Zero-range trimers of two identical ²³Na bosons and one ⁷Li atom

Two identical ²³Na bosons and one ⁷Li atom are at rest in the continuum, with orbital angular momentum L = 0. Units are such that ħ²/2m = 7/23 and 1. The ²³Na–⁷Li pairs alone have zero-range s-wave forces, which act only while the third particle's wave number q is below Λ = 1. The scattering length is a = −50, −200, −3000, ∞, 5000, 200 or 20. Enclose the trimers' energies E = −B.

Bounds and ranges are rounded outwards (lower ends down, upper ends up), with λ rounded up. Percentage excesses and successive ratios come from the printed bounds.

Counting levels. Below the dimer threshold, the number of levels under −B equals the number of eigenvalues above 1 of the Skorniakov–Ter-Martirosian kernel K(q, q′) on 0 < q < Λ (Birman–Schwinger). With k = ħ²/2m, a pair ij and its spectator l have kinetic energy κp² + νq², where κ = kᵢ + kⱼ and ν = kₗ + kᵢkⱼ/κ, and d(q) is the pair's inverse scattering amplitude. Passing a particle k from a pair κ to a pair κ′ contributes w/(π sin φ) times the Legendre function Q₀(z) = artanh(1/z), where sin φ = k/√(κκ′) and w counts the exchanges:
²³Na–⁷Li has κ = 30/23 and ν ≈ 0.5377, so d(q) = √(0.4122q² + (23/30)B) − 1/a;
w = 1 and sin φ ≈ 0.7667 give K ≈ 0.4152 Q₀[((30/23)q² + (30/23)q′² + B)/(2qq′)]/√(d(q) d(q′)).
These decimals are rounded, and everything is calculated from the unrounded κ, ν and sin φ.

Scale invariance. At B = 1/a = 0 and without the cut-off, K multiplies q^(is − 1/2) by 2w sinh(φs)/[s sin 2φ cosh(πs/2)]. At s = 0 and φ ≈ 0.87363 this becomes 2wφ/sin 2φ, which is at most λ = 1.775. It falls to 1 at s₀ ∈ [0.81091, 0.81092], so when every a is infinite there is an Efimov tower, with energy ratios tending to exp(2π/s₀) ≈ 2.32×10³. Since Q₀ is positive and falls as B grows, Schur's test rules out levels below −B if d(q) ≥ λq√(ν/κ) for all q < Λ. Take a = −200. The worst q is Λ, so B ≤ κ(λΛ√(ν/κ) + 1/a)² − νΛ² ≤ 1.15.

Sharper tests. A trace of K² or K⁴ below 1 also excludes levels. For two-sided bounds, K is interpolated at n Gauss points on each of about 8 panels (more at shallower depths). Analyticity bounds the error in the Hilbert–Schmidt norm by a δ ∝ 3⁻ⁿ, and no eigenvalue moves by more. For the lowest level:
test | B ≥ | B ≤ | its excess over the best lower bound | time
Schur's test | – | 1.15 | 27751% | <0.01 s
tr K² < 1 | – | 0.00660 | 60% | 0.05 s
tr K⁴ < 1 | – | 0.0042731 | 3.5% | 0.05 s
n = 7, δ ≈ 0.13 | – | 0.0160 | 287% | 0.09 s
n = 10, δ ≈ 0.0049 | 0.0038 | 0.0044 | 6.6% | 0.09 s
n = 14, δ ≈ 6.1×10⁻⁵ | 0.004126 | 0.004133 | 0.093% | 0.09 s
n = 19, δ ≈ 2.5×10⁻⁷ | 0.00412917 | 0.00412922 | 0.0012% | 0.1 s
At that level K's largest eigenvalues in size are about 1.000, 0.349, 0.124, 0.048 and 0.019; all but the 1 are slack in the traces. As the depth below threshold shrinks, the three highest eigenvalues rise (uncertified; the trace runs over all, unrounded):
depth | first | second | third | tr K²
0.4 | 0.2506 | 0.0181 | 0.00172 | 0.06310
0.04 | 0.6772 | 0.1430 | 0.0343 | 0.4804
0.004 | 1.003 | 0.3521 | 0.1256 | 1.149
0.0004 | 1.185 | 0.5479 | 0.2446 | 1.782
4×10⁻⁵ | 1.263 | 0.6739 | 0.3464 | 2.217
4×10⁻⁷ | 1.287 | 0.7326 | 0.4153 | 2.463
4×10⁻⁹ | 1.287 | 0.7340 | 0.4178 | 2.475

The spectrum, with n = 19 (14 for the last column) and up to five levels. Depths are measured from the threshold.
a | threshold B | depths of the levels | any other is shallower than
−50 | 0 | [0.001344, 0.001345] | 5×10⁻¹²
−200 | 0 | [0.004129, 0.004130] | 5×10⁻¹²
−3000 | 0 | [0.005159, 0.005160]; [8.218×10⁻⁷, 8.219×10⁻⁷] | 5×10⁻¹²
∞ | 0 | [0.0052356, 0.0052358]; [2.2482×10⁻⁶, 2.2483×10⁻⁶]; [9.7007×10⁻¹⁰, 9.7016×10⁻¹⁰] | 5×10⁻¹²
5000 | 5.217×10⁻⁸ | [0.005281, 0.005282]; [3.243×10⁻⁶, 3.244×10⁻⁶]; [2.017×10⁻⁸, 2.018×10⁻⁸] | 5×10⁻¹²
200 | 3.261×10⁻⁵ | [0.006389, 0.006390]; [2.788×10⁻⁵, 2.790×10⁻⁵] | 3×10⁻⁹
20 | 0.003261 | [0.01700, 0.01701]; [2.289×10⁻⁵, 2.290×10⁻⁵] | 3×10⁻⁷
At a = ∞ successive ratios lie in [2328, 2329] and [2317, 2318], against the limit of about 2.32×10³. At a = −50, −200 and −3000 the trimer is Borromean, as no pair binds.